The mixture A₆B in a one-dimensional trap, with Gaussian forces

Six bosons A of mass 4 and one particle B of mass 3 move in ℝ, each with p²/2m + ½mx² (ħ = ω = 1). A pair at distance r has V = 0 for AA and V = −0.8 exp(−r²/2.25) for AB. E is the ground-state energy.

Bounds, including those on the pairs' levels, are rounded outwards (lower ones down, upper ones up). The gap and percentages come from the printed numbers.

The total mass is 24 + 3 = 27. Post's identity makes H − 1/2 a sum of pair terms ½wp² + ½kr² + V, with k = mm′/27 and w = (m + m′)²/(27mm′). Bazley's projection certifies their levels.
pair | number | k | w | √(wk) | first order | level ≥
AA | 15 | 16/27 | 4/27 | 0.296296 | 0.1481 + 0 | 0.1481
AB | 6 | 4/9 | 49/324 | 0.25926 | 0.1296 − 0.7129 | −0.5984
So E ≥ 0.5 + 15 × 0.1481 − 6 × 0.5984 = −0.8689.

The internal kinetic energy of A₆ can be reshared, since any normalized mix of pᵢ − P/N, pⱼ − P′/N′ and two species' relative momentum is conjugate to r, with P and P′ their total momenta. A share s from N bosons of total mass M gives like pairs w = 4s/M, and n unlike pairs √w = Σ√(s(N − 1)²/Mn) + √((M + M′)²/27MM′n). A gives 0.78 (was 8/9) to AA and 0.22 (was 1/9) to AB (0.18 s to optimize).
pair | w, rounded down | √(wk) | first order | level ≥
AA | 0.78 × 1/6 ≥ 0.13000 | 0.27756 | 0.1388 + 0 | 0.1387
AB | [√(0.22 × 25/144) + √(1/16)]² ≥ 0.19841 | 0.2970 | 0.1485 − 0.7025 | −0.5702
Now E ≥ 0.5 + 15 × 0.1387 − 6 × 0.5702 = −0.8407.

From above take exp(−½Σar²), with a = 0.6 for AA and 0.66 for AB. A pair has ⟨r²⟩ = (1/2)R and ⟨exp(−r²/2.25)⟩ = (1 + R/2.25)^(−1/2), where R is its resistance in a network of conductances a. Modes within A have stiffness 6 × 0.6 + 1 × 0.66 = 4.26. Energies are rounded up.
pair | R | (1/4)a(1/m + 1/m′) | (1/4)kR | ⟨V⟩ | all such pairs
AA | 2/4.26 ≈ 0.469484 | 0.075000 | 0.069554 | 0 | 2.168310
AB | (5/6)/4.26 + 1/3.960 ≈ 0.4481434 | 0.096250 | 0.049794 | −0.730547 | −3.507018
With the centre of mass, E ≤ −0.8387.

So −0.8407 ≤ E ≤ −0.8387. The gap 0.0020 is 0.046% of the trial state's Σ|⟨V⟩| = 4.38, and resharing closed 93% of Post's. Gaussians of the unrounded widths overshoot the reshared levels by totals of 0.0012 for AA and 0.0008 for AB, leaving under 0.0001 for the trial state's extra kinetic energy and rounding.

Changing only AB gives:
V for AB | A's share to AB | Post | reshared | upper
0.8 exp(−r²/2.25) | 0.021 | 7.553 | 7.594 | 7.630
−0.4 exp(−r²/2.25) | 0.17 | 1.333 | 1.342 | 1.344
−1.6 exp(−r²/2.25) | 0.31 | −5.342 | −5.254 | −5.251